16 strictly correlated electrons in a dome-shaped cloud

In continuous three-dimensional space, 16 electrons have a density ρ ∝ (1 − r²/4) for r < 2. Pairs at distance d repel with w = 1/d. V is the least mean repulsion of any plan, a joint distribution of the 16 positions with density ρ.

Bounds on V and on integrals are rounded outwards (lower ones down, upper ones up), and percentages come from the printed numbers unless stated otherwise. The tangent's constant term is rounded down.

For a closed-form bound, project each position stereographically to a unit vector X in four dimensions, with r = 1.2 on the equator. Then 1/d = cc′/|X − X′| for c² = 2.4/(1.44 + r²). By its tangent in |X − X′|² near 1.45², 1/|X − X′| is at least 0.7064 + 0.328 X·X′. The pair sums are squares of Σc and ΣcX less self-terms, and a mean square is at least the squared mean. With ∫ρc ≥ 14.45, ∫ρc² ≤ 13.39 and |∫ρcX| ≥ 0.78, this gives V ≥ ½[0.7064(14.45² − 13.39) + 0.328(0.78² − 13.39)] ≥ 66.9.

Upper bounds. The mean number N(r) within r is 1, 2, … at r = 0.596, 0.759, 0.879, 0.977, 1.06, 1.14, 1.22, 1.29, 1.35, 1.42, 1.49, 1.56, 1.63, 1.71, 1.80. Cut ρ into 1600 thin shells of equal weight, deal them into 100 equally likely configurations, optimize each one's angles and rotate it at random. Placing electrons at N(r) = t, 1 + t, 2 + t, … for 0 < t < 1 gives V ≤ 72.793, the zigzag t, 2 − t, 2 + t, 4 − t, 4 + t, … gives 72.737, and annealing the deal gives 72.713 (9 s).

Lower bounds. Suppose w ≥ g = u(r) + u(r′) + Σ_{l≤L} K_l(r, r′) P_l(cos θ) at all radii and mutual angles θ, where each kernel K_l is positive semidefinite. Summed over all pairs and self-pairs, its term is a sum of squared multipole moments, which average at least those of ρ (zero for l > 0). So V ≥ 15∫ρu + ½∬ρρK₀ − ½Σ∫ρK_l(r, r). A semidefinite program finds g in 20 radial splines, and interval arithmetic checks it everywhere, lowering it slightly where needed. Gaps to the best plan are relative to its repulsion:
L | unknowns | V ≥ | gap | time | g at r = r′ = 1.3
0 | 210 | 50.638 | 30% | 5 s | 0.385
1 | 420 | 67.033 | 7.8% | 7 s | 0.543 + 0.238 cos θ
2 | 630 | 70.648 | 2.8% | 8 s | 0.593 + 0.319 cos θ + 0.110 P₂
3 | 840 | 72.262 | 0.62% | 9 s | 0.629 + 0.388 cos θ + 0.192 P₂ + 0.073 P₃
4 | 1050 | 72.599 | 0.16% | 11 s | 0.644 + 0.418 cos θ + 0.233 P₂ + 0.106 P₃ + 0.030 P₄
6 | 1470 | 72.642 | 0.098% | 16 s | 0.652 + 0.433 cos θ + 0.254 P₂ + 0.125 P₃ + 0.046 P₄ + 0.010 P₅
8 | 1890 | 72.643 | 0.096% | 25 s | 0.652 + 0.434 cos θ + 0.255 P₂ + 0.126 P₃ + 0.047 P₄ + 0.010 P₅
Terms of g under 0.0005 in size are left out.

So 72.643 ≤ V ≤ 72.713. What follows is uncertified. In the best plan, multipole fluctuations account for 6% of the unrounded gap (l = 1), 10% (l = 2), 8% (l = 3), 4% (l = 4) and 11% (l = 5). The rest is any other l, w − g on the plan's pairs, and discretization.

The bound's derivative approximates the Kantorovich potential v = δV/δρ; a trap −v would balance the repulsion. The last three columns are averages over the best plan, for an electron at r and for the count within r:
r | N(r) | ρ | v − v(1.9) | r² × outward force | distance to nearest neighbour | count's variance
0.34 | 0.19 | 1.2 | 5.21 | 0.17 | 1.0 | 0.2
0.5 | 0.60 | 1.1 | 4.91 | 0.54 | 1.0 | 0.2
0.79 | 2.23 | 1.0 | 4.11 | 2.03 | 1.0 | 0.6
0.97 | 3.92 | 0.91 | 3.48 | 3.48 | 1.1 | 0.7
1.1 | 5.45 | 0.83 | 2.97 | 4.82 | 1.1 | 0.4
1.2 | 6.77 | 0.76 | 2.58 | 5.78 | 1.1 | 0.6
1.3 | 8.20 | 0.69 | 2.18 | 6.73 | 1.1 | 2.3
1.5 | 11.18 | 0.52 | 1.40 | 8.55 | 1.2 | 0.6
1.6 | 12.62 | 0.43 | 1.02 | 9.37 | 1.2 | 0.8
1.7 | 13.92 | 0.33 | 0.666 | 10.10 | 1.2 | 0.1
1.8 | 14.99 | 0.23 | 0.328 | 10.74 | 1.2 | 0.7
1.9 | 15.72 | 0.12 | 0 | 11.27 | 1.3 | 0.4

How closely the rounded series for g follow w at r = r′ = 1.3:
θ | w | L = 1 | L = 2 | L = 4 | L = 8
15° | 2.947 | 0.773 | 1.000 | 1.363 | 1.440
30° | 1.486 | 0.749 | 0.938 | 1.187 | 1.227
45° | 1.005 | 0.711 | 0.846 | 0.967 | 0.978
60° | 0.769 | 0.662 | 0.739 | 0.769 | 0.769
75° | 0.632 | 0.605 | 0.632 | 0.627 | 0.629
90° | 0.544 | 0.543 | 0.538 | 0.539 | 0.542
105° | 0.485 | 0.481 | 0.466 | 0.484 | 0.485
120° | 0.444 | 0.424 | 0.420 | 0.444 | 0.444
150° | 0.398 | 0.337 | 0.385 | 0.394 | 0.398
180° | 0.385 | 0.305 | 0.384 | 0.383 | 0.384

Each program's dual is a relaxed pair distribution. In any plan 16 + 2⟨Σ_{i<j} P_l(cos θ)⟩ is a mean square, but these distributions need to keep it nonnegative only for l ≤ L:
l | L = 1 | L = 2 | L = 4 | L = 8 | plan
1 | 0.2 | 0.1 | 0.02 | 0.02 | 0.04
2 | −100 | 1.1 | 0.7 | 0.6 | 0.4
3 | 39 | −94 | 2.4 | 3 | 4
4 | 97 | 102 | 0.9 | 1.1 | 1.0
5 | −10 | 7 | −21 | 0.4 | 1.6
6 | −45 | 72 | 85 | 48 | 54